An electron around a charged core in a spherical shell: local-energy bounds

In effective atomic units, H = −½∇² + 1/r acts in the 3D continuum region 0.5 < r < 1.5, with ψ = 0 on both walls. Bound E, the lowest level with ℓ = 0, from both sides. Levels are counted within that sector.

Bounds, including intermediate ones, are rounded outwards (lower ones down, upper ones up). Gaps and shortfalls come from the printed numbers.

Since 1/r ≥ 2/3, and the lowest level without it is at least 4.934, E ≥ 5.600.

Put r = 0.5 + x and write the radial function as f(x)/r. On 0 < x < 1,
  Hf = [−(1 + 2x)f″ + 4f]/(2 + 4x).
The boundary conditions are f(0) = 0 and f(1) = 0. If f > 0 inside, E lies between the extremes of the local energy e = Hf/f (Barta). For e to stay finite, f needs f″(0) = 0 and f″(1) = 0.

Degree 4 allows:
  f = x(1 − x)(1 + x − x²) = x − 2x³ + x⁴,
  f′ = 1 − 6x² + 4x³,
  f″ = −12x + 12x²,
  (2 + 4x)·Hf = 16x + 12x² − 32x³ + 4x⁴,
  e = (8 + 14x − 2x²)/(1 + 3x + x² − 2x³).
Expand both polynomials in x^j(1 − x)^(3 − j):
j | numerator | denominator | ratio
0 | 8 | 1 | 8.00
1 | 38 | 6 | 6.33
2 | 50 | 10 | 5.00
3 | 20 | 3 | 6.67
The denominators are positive, so f has no other zero and e is a weighted mean of the ratios. Rows 2 and 0 prove 5.00 ≤ E ≤ 8.00. Subdivision sharpens that to 5.74 ≤ E ≤ 8.00, with e least near x = 0.60.

Degree 8 does better:
  f = x(1 − x)(52 + 52x − 17x² − 49x³ + 7x⁴ + 14x⁵ − 4x⁶) = 52x − 69x³ − 32x⁴ + 56x⁵ + 7x⁶ − 18x⁷ + 4x⁸,
  f′ = 52 − 207x² − 128x³ + 280x⁴ + 42x⁵ − 126x⁶ + 32x⁷,
  f″ = −414x − 384x² + 1120x³ + 210x⁴ − 756x⁵ + 224x⁶,
  (2 + 4x)·Hf = 622x + 1212x² − 628x³ − 2578x⁴ + 560x⁵ + 1316x⁶ − 520x⁷ + 16x⁸,
  e = (311 + 917x + 603x² − 686x³ − 406x⁴ + 252x⁵ − 8x⁶)/(52 + 156x + 87x² − 83x³ − 91x⁴ + 28x⁵ + 24x⁶ − 8x⁷).
Expand both polynomials in x^j(1 − x)^(7 − j):
j | numerator | denominator | ratio
0 | 311 | 52 | 5.9808
1 | 3094 | 520 | 5.9500
2 | 12636 | 2115 | 5.9745
3 | 26969 | 4512 | 5.9772
4 | 32105 | 5387 | 5.9597
5 | 21234 | 3559 | 5.9663
6 | 7228 | 1210 | 5.9736
7 | 983 | 165 | 5.9576
Rows 1 and 0 prove 5.9500 ≤ E ≤ 5.9808. Subdivision sharpens that to 5.9575 ≤ E ≤ 5.9808, with e least at x = 1.

The next level in the sector is Δ ≈ 14.9 higher. Polynomials fitted to flatten e about a numerical solution's energy, checked exactly, give:
degree | lower | upper | gap/Δ | seconds
6 | 5.940 | 5.999 | 0.0040 | 0.007
8 | 5.9652 | 5.9705 | 3.6e-4 | 0.01
10 | 5.96763 | 5.96788 | 1.7e-5 | 0.02
12 | 5.967740 | 5.967762 | 1.5e-6 | 0.02
15 | 5.96775085 | 5.96775128 | 2.9e-8 | 0.03

At E ≈ 5.968 the eigenfunction's series begins x − 1.32x³ − 0.667x⁴ + 1.32x⁵, and f/52 begins x − 1.33x³ − 0.615x⁴ + 1.08x⁵. The printed f of degree 8 has ⟨r⟩ ≈ 1.005, against 1.005 for the eigenfunction (both uncertified). Its bounds are 0.0016 Δ apart, while its mean energy is only 2.0e-9 Δ above E (from unrounded values). The comparison bound falls short of the best upper bound by 0.025 Δ (potential's minimum).

Local-energy bounds on the same level as the outer wall moves:
outer wall's r | lower | upper
1.2 | 11.273 | 11.274
1.4 | 7.176 | 7.177
1.5 | 5.967 | 5.968
1.8 | 3.825 | 3.826